A two-electron InAs quantum dot in a magnetic field

Two electrons move in a continuous plane with ħω₀ = 2 meV of parabolic confinement and a perpendicular field of 0.1 T. InAs is modelled by one band with m* = 0.023, dielectric constant 15.2 and |g*| = 15, taking 1 hartree = 27211.4 meV and μ_B = 0.057884 meV/T as exact. Is the ground state a singlet or a triplet?

Bounds on ε, on energies and on the fields at which levels change order are rounded outwards (lower ones down, upper ones up). Percentages come from the printed bounds.

In meV, ½ħω_c = 0.057884 × 0.1/0.023 = 0.2516696, ħω = √(2² + 0.2516696²) = 2.015772, and the effective hartree is 27211.4 × 0.023/15.2² = 2.708891. So the relative motion is p² + r²/4 + λ/r with λ = √(2.708891/2.015772) = 1.159245. If λ/r raises its lowest level of angular momentum m by ε, the energy is 2.015772(2 + m + ε) − 0.2516696m, less 15 × 0.057884 × 0.1 = 0.0868260 for the triplets of odd m. Only m ≥ 0 can win.

In the free state, Bazley gives ε ≥ min(λ/⟨r⟩, 2), and first order ε ≤ λ⟨r⟩/(2m + 1). The tangent 1/r ≥ 3/2a − r²/2a³ leaves an oscillator.
m | ⟨r⟩ | Bazley | a | tangent | first order
0 | √(π/2) | 0.924 | 1.7 | 1.0229 + 1(√0.5281 − 1), so 0.749 | 1.453
1 | (3/2)√(π/2) | 0.616 | 2.1 | 0.8280 + 2(√0.7497 − 1), so 0.559 | 0.727
2 | (15/8)√(π/2) | 0.493 | 2.5 | 0.69555 + 3(√0.85162 − 1), so 0.464 | 0.545

Now let f be that state times n powers of r. Rayleigh–Ritz gives upper bounds, and the inner projection λ/r ≥ λ|g⟩⟨g|r|g⟩⁻¹⟨g|, on the functions g = (free Hamiltonian − energy)f, gives lower ones.
m | at λ = 0 | simple bounds | n = 8
0 | 4.032 | [5.894, 6.961] | [6.30379, 6.30380]
1 | 5.709 | [6.950, 7.175] | [7.09251, 7.09252]
2 | 7.560 | [8.553, 8.659] | [8.62921, 8.62922]
The tangent at a = 2.9 puts m = 3 above 10.052 even with the Zeeman term, and rises by about 1.7 for each further m. So the ground state is the m = 0 singlet, with the m = 1 triplet 0.78871 to 0.78873 meV higher. Of the listed m, the simple bounds would leave m = 0 and 1 open.

The first five m have these energies at other fields, where a higher m may lie lower.
B (T) | ħω | λ | m = 0 | m = 1 | m = 2 | m = 3 | m = 4
0 | √(4 + 0²) = 2.000 | 1.164 | [6.261, 6.262] | [7.377, 7.378] | [9.065, 9.066] | [10.897, 10.898] | [12.788, 12.789]
0.025 | √(4 + 0.06292²) = 2.001 | 1.164 | [6.264, 6.265] | [7.296, 7.297] | [8.943, 8.944] | [10.691, 10.692] | [12.543, 12.544]
0.05 | √(4 + 0.1258²) = 2.004 | 1.163 | [6.272, 6.273] | [7.222, 7.223] | [8.830, 8.831] | [10.496, 10.497] | [12.310, 12.311]
0.15 | √(4 + 0.3775²) = 2.035 | 1.154 | [6.356, 6.357] | [6.988, 6.989] | [8.461, 8.462] | [9.818, 9.819] | [11.497, 11.498]
0.2 | √(4 + 0.5033²) = 2.062 | 1.146 | [6.428, 6.429] | [6.910, 6.911] | [8.324, 8.325] | [9.539, 9.540] | [11.162, 11.163]
0.3 | √(4 + 0.7550²) = 2.138 | 1.126 | [6.629, 6.630] | [6.824, 6.825] | [8.143, 8.144] | [9.091, 9.092] | [10.622, 10.623]

These selected pairs of levels provably change order:
m | n | between (T) | width/upper end | time
0 and 1 | 2 | 0.3717 and 0.3729 | 0.32% | 0.22 s
0 and 1 | 3 | 0.37244 and 0.37249 | 0.013% | 0.21 s
0 and 1 | 4 | 0.37247 and 0.37248 | 0.0027% | 0.20 s
1 and 3 | 8 | 1.88491 and 1.88492 | 0.00053% | 0.30 s